Choosing moments to bound the energy of a seven-site cluster with 13 bonds in the Hubbard model

The seven sites have one orbital each, and the 13 bonds are 1–2–3–4–5–6, 1–3, 1–4, 1–5, 1–6, 1–7, 2–5, 2–7 and 3–6. The Hamiltonian is H = −t Σ hᵢⱼ + U Σ nᵢ↑nᵢ↓, where hᵢⱼ = Σσ (c†ᵢσ cⱼσ + h.c.) hops along a bond. Here t = −1 and U = 8, so energies are in units of |t|.

E₀ is the lowest energy of this finite lattice model with seven electrons. Which of 10 families of constraints raise a lower bound on it most cheaply?

Bounds are rounded outwards (lower ones down, upper ones up), and in the table of candidates, shares between 1.5% and 2% are rounded down. Unless stated otherwise, gaps and percentages come from the printed numbers.

The one-electron levels are −2.529, −1.684, −0.577, 0 (twice), 0.820 and 3.970, so seven free electrons leave an open shell, with one in the two orbitals at 0, at a total of −9.58. With the interaction, the best determinant found gives E₀ ≤ −2.3780, and a Lanczos vector of spin 1/2 over 1225 determinants gives E₀ ≤ −2.8659. Their difference, 0.4879, serves as the correlation energy.

A ground state chosen with total Sᶻ = ½ makes the matrix ⟨A†B⟩ positive semidefinite for A, B in any list of operators, and has ⟨A†(Σnᵢ − 7)⟩ = ⟨A†(Sᶻ − ½)⟩ = 0, so the least ⟨H⟩ under these conditions is a lower bound. The first list has 1, cᵢσ, nᵢ, nᵢ↑nᵢ↓, cᵢ↑cᵢ↓, the spins Sᵢ and their adjoints. Averaging over the four permutations of the sites that preserve H leaves 165 unknown moments, and the bound is −8.9517. No state has the optimal moments found. They make site 1 empty, single and double with probabilities p₀ = 0.000, p₁ = 1.000 and p₂ = 0.000, for which Cauchy–Schwarz limits √(⟨h₁₂⟩² + ⟨h₁₃⟩² + ⟨h₁₄⟩² + ⟨h₁₅⟩² + ⟨h₁₆⟩² + ⟨h₁₇⟩²) to √(8p₁)(√p₀ + √p₂) = 0.00, yet they have √(0.550² + 0.620² + 0.687² + 0.620² + 0.687² + 0.901²) = 1.68.

At site 4 the equations of motion are
  [c₄↑, H] = c₁↑ + c₃↑ + c₅↑ + 8n₄↓c₄↑,
  [n₄↓c₄↑, H] = 8n₄↓c₄↑ + (n₄↓c₁↑ − S⁻₄c₁↓ + c†₁↓c₄↑c₄↓) + (n₄↓c₃↑ − S⁻₄c₃↓ + c†₃↓c₄↑c₄↓) + (n₄↓c₅↑ − S⁻₄c₅↓ + c†₅↓c₄↑c₄↓).
They suggest some of these 10 candidates, each taken together with adjoints, spin-rotated images and i ↔ j:
- Hubbard operators: nᵢ↓cᵢ↑ on the 7 sites
- hops: Σσ c†ᵢσ cⱼσ on the 13 bonds
- spin-flip hops: c†ᵢ↑cⱼ↓ on the 13 bonds
- spin-dressed electrons: Sᶻᵢcⱼ↑ + S⁻ᵢcⱼ↓ on the 13 bonds
- charge-dressed electrons: nᵢcⱼ↑ on the 13 bonds
- pair-dressed holes: c†ⱼ↓cᵢ↑cᵢ↓ on the 13 bonds
- spin-3/2 operators: S⁺ᵢcⱼ↓ on the 13 bonds
- spin-dressed Hubbard operators: Sᶻᵢ(nⱼ↓ − ½)cⱼ↑ + S⁻ᵢ(nⱼ↑ − ½)cⱼ↓ on the 13 bonds
- distant spin dressings: Sᶻᵢcₖ↑ + S⁻ᵢcₖ↓ on the 8 pairs i, k two bonds apart
- three-site density matrices: ρ ⪰ 0 on the 26 connected triples

Each round tries every candidate left. The table gives the share of the remaining gap that it closes, and in brackets the moments that it adds. Of those that close at least 2% and a third of the round's largest share, the best per added moment is kept. A row ends when its family is kept. We stop after six rounds. Figures for sets whose bounds aren't printed use unrounded values.

candidate | round 1 | round 2 | round 3 | round 4 | round 5 | round 6
Hubbard operators | 76% (68)
hops | 45% (168) | 0% (140) | 1% (98) | 1.8% (79) | 7% (79) | 3% (26)
spin-flip hops | 0% (303) | 0% (275) | 8% (209) | 0.1% (188) | 0.1% (188) | 0.4% (68)
spin-dressed electrons | 0% (383) | 69% (427)
charge-dressed electrons | 60% (340) | 12% (366) | 14% (545) | 9% (642) | 7% (907) | 7% (585)
pair-dressed holes | 34% (307) | 4% (383) | 15% (567) | 13% (672) | 8% (904) | 12% (576)
spin-3/2 operators | 0% (565) | 0.5% (616) | 33% (499) | 8% (495) | 10% (722) | 12% (535)
spin-dressed Hubbard operators | 0% (441) | 23% (427) | 33% (559) | 38% (717)
distant spin dressings | 0% (177) | 21% (206) | 61% (411)
three-site density matrices | 71% (1868) | 55% (1800) | 54% (1483) | 18% (1378) | 35% (1113)

round | added | moments | largest block | seconds for the kept set | E₀ ≥ | gap/correlation energy
1 | Hubbard operators | 233 | 14 | 0.08 | −4.3100 | 296%
2 | spin-dressed electrons | 660 | 24 | 0.5 | −3.3115 | 91%
3 | distant spin dressings | 1071 | 32 | 1.7 | −3.0407 | 36%
4 | spin-dressed Hubbard operators | 1788 | 46 | 5.8 | −2.9746 | 22%
5 | three-site density matrices | 2901 | 46 | 19 | −2.9362 | 14%
6 | spin-3/2 operators | 3436 | 60 | 62 | −2.9278 | 13%

The spin-dressed electrons work together with the Hubbard operators: they raise the bound by under 0.001 in round 1, but by 0.9985 in round 2. Once the Hubbard operators are in, the gain from three-site density matrices falls from 4.321 to 0.799. Leaving one family out of the final set multiplies its gap by 9.6 (Hubbard operators), 4.6 (spin-dressed electrons), 1.49 (distant spin dressings), 2.1 (spin-dressed Hubbard operators), 1.58 (three-site density matrices) and 1.14 (spin-3/2 operators).

Here are some uncertified moments of the optima found, beside the symmetry-averaged trial state's. Spin correlations are left out where the energy needn't fix them yet.

moment | round 1 | round 2 | round 6 | trial state
⟨n₁⟩ | 1.010 | 0.995 | 0.971 | 0.970
⟨n₂⟩ | 1.000 | 0.998 | 0.998 | 0.992
⟨n₃⟩ | 1.000 | 1.002 | 1.006 | 1.013
⟨n₄⟩ | 0.998 | 1.002 | 1.008 | 1.006
⟨n₇⟩ | 0.994 | 0.998 | 1.002 | 1.000
⟨n₁↑n₁↓⟩ | 0.074 | 0.067 | 0.037 | 0.034
⟨n₂↑n₂↓⟩ | 0.048 | 0.046 | 0.042 | 0.032
⟨n₃↑n₃↓⟩ | 0.045 | 0.046 | 0.048 | 0.053
⟨n₄↑n₄↓⟩ | 0.035 | 0.039 | 0.042 | 0.037
⟨n₇↑n₇↓⟩ | 0.028 | 0.036 | 0.037 | 0.035
⟨h₁₂⟩ | −0.482 | −0.311 | −0.158 | −0.127
⟨h₁₃⟩ | −0.482 | −0.351 | −0.216 | −0.254
⟨h₁₄⟩ | −0.513 | −0.447 | −0.335 | −0.186
⟨h₁₇⟩ | −0.607 | −0.634 | −0.643 | −0.808
⟨h₂₃⟩ | −0.478 | −0.427 | −0.449 | −0.451
⟨S₁·S₂⟩ | – | −0.016 | 0.089 | 0.124
⟨S₁·S₃⟩ | – | −0.082 | 0.003 | −0.082
⟨S₁·S₄⟩ | – | −0.216 | −0.125 | 0.056
⟨S₁·S₇⟩ | – | −0.360 | −0.423 | −0.624

The mean occupations per one-electron orbital, each rounded on its own, are:

level | round 1 | round 2 | round 6 | trial state
−2.529 | 1.757 | 1.694 | 1.625 | 1.608
−1.684 | 1.523 | 1.495 | 1.366 | 1.371
−0.577 | 1.155 | 1.075 | 1.029 | 0.972
0.000 | 0.930 | 0.931 | 0.999 | 1.000
0.820 | 0.608 | 0.607 | 0.693 | 0.744
3.970 | 0.097 | 0.268 | 0.289 | 0.305

With the multipliers checked in interval arithmetic, the families kept give −2.9278 ≤ E₀ ≤ −2.8659. For other values of U, here is the bracket with the first list and Hubbard operators, and the share of it that one more family closes. Families that would need 1800 moments or more in the original model are left out.

U | −8 | −2 | 1 | 2 | 4 | 16
E₀ ≤ | −28.989 | −13.580 | −7.931 | −6.514 | −4.689 | −1.596
E₀ ≥ | −30.648 | −14.174 | −8.210 | −7.293 | −5.955 | −2.665
hops | 0% | 0% | 0% | 0% | 0% | 0%
spin-flip hops | 1% | 4% | 0% | 0% | 0% | 0%
spin-dressed electrons | 10% | 16% | 55% | 53% | 60% | 78%
charge-dressed electrons | 31% | 32% | 26% | 14% | 12% | 11%
pair-dressed holes | 24% | 26% | 15% | 8% | 6% | 4%
spin-3/2 operators | 8% | 3% | 3% | 1% | 0.3% | 1%
spin-dressed Hubbard operators | 5% | 6% | 12% | 10% | 12% | 55%
distant spin dressings | 13% | 27% | 60% | 41% | 31% | 12%